Charge transfer with four strictly correlated electrons on 7 sites of a simple cubic lattice

A finite lattice model has four electrons, at most two per site. The sites are A (0,0,0), B (0,0,1), C (0,1,1), D (2,1,0), E (2,0,1), F (3,0,1), G (2,1,1). The Coulomb pair energy 120/r is rounded to w = 120, 85, 69, 60, 54, 49, 40, 38 at squared distances r² = 1, 2, 3, 4, 5, 6, 9, 10. A pair on one site has w = 240. For 0 ≤ x ≤ 0.9 the mean occupations are ρ = A x, B 0.9 − x, C 0.8, D 0.7, E 0.8, F 0.5, G 0.3. A plan is a mixture of configurations (lists of occupied sites) with these means, and V(x) is the least mean repulsion of any plan.

The pair energies are
    A   B   C   D   E   F   G
A 240 120  85  54  54  38  49
B     240 120  49  60  40  54
C         240  54  54  38  60
D             240  85  69 120
E                 240 120 120
F                     240  85
G                         240

Lower bounds. For a potential u on the sites, let c be the least of repulsion minus summed u over the 161 configurations. Averaging over a plan gives V(x) ≥ c + Σ u_i ρ_i(x), a line of slope u_A − u_B. Each u below is optimal at the stated x, and a configuration that attains c is in brackets.
1. At x = 0, u = (0, 46, 43, 43, 115, 44, 89) has c = 422 − 247 = 175 (ACEG) and Σuρ = 246.6 − 46x, so V ≥ 421.6 − 46x.
2. At x = 0.9, u = (0, 3, 0, 31, 101, 34, 67) has c = 386 − 132 = 254 (ACDE) and Σuρ = 142.3 − 3x, so V ≥ 396.3 − 3x.
3. Lines 1 and 2 cross at x ≈ 0.59, where u = (0, 36, 33, 33, 101, 34, 69) has c = 386 − 167 = 219 (ACDE) and Σuρ = 200.4 − 36x, so V ≥ 419.4 − 36x.
4. Lines 1 and 3 cross at x = 0.22, where u = (0, 42, 39, 39, 107, 40, 81) has c = 422 − 227 = 195 (ACEG) and Σuρ = 226.2 − 42x, so V ≥ 421.2 − 42x.

Upper bounds. At both ends, and wherever the highest line changes, a plan attains it:
x = 0: 0.4 BCDE + 0.2 BCFG + 0.2 BDEF + 0.1 BCEG + 0.1 CDEF costs 0.4·422 + 0.2·397 + 0.2·423 + 0.1·468 + 0.1·420 = 421.6.
Lines 1 and 4, x = 0.4/4 = 0.1: 0.4 BCDE + 0.2 BCFG + 0.2 BDEF + 0.1 ACEG + 0.1 CDEF costs 0.4·422 + 0.2·397 + 0.2·423 + 0.1·422 + 0.1·420 = 417.
Lines 4 and 3, x = 1.8/6 = 0.3: 0.4 BCDE + 0.2 ACFG + 0.2 BDEF + 0.1 ACEG + 0.1 CDEF costs 0.4·422 + 0.2·355 + 0.2·423 + 0.1·422 + 0.1·420 = 408.6.
Lines 3 and 2, x = 23.1/33 = 0.7: 0.4 ACDE + 0.2 ACFG + 0.2 BDEF + 0.1 ACEG + 0.1 CDEF costs 0.4·386 + 0.2·355 + 0.2·423 + 0.1·422 + 0.1·420 = 394.2.
x = 0.9: 0.4 ACDE + 0.2 ACFG + 0.2 ADEF + 0.1 ACEG + 0.1 CDEF costs 0.4·386 + 0.2·355 + 0.2·420 + 0.1·422 + 0.1·420 = 393.6.
Mixing neighbouring plans attains it in between, so V is exact throughout. Its greatest sag below its end-to-end chord is 5.62, and relative to that the largest gap was 66% with 2 lines and 8.5% with 3.

At a kink two potentials are optimal, so their difference stops a combination of counts n from fluctuating:
x | slope | in every optimal plan
0.1 | −46 → −42 | n(A) − n(EG) = −1
0.3 | −42 → −36 | n(A) − n(G) = 0
0.7 | −36 → −3 | 33n(BC) + 2n(DG) = 35
For any bias b between −36 and −3, V(x) − bx is least at x = 0.7.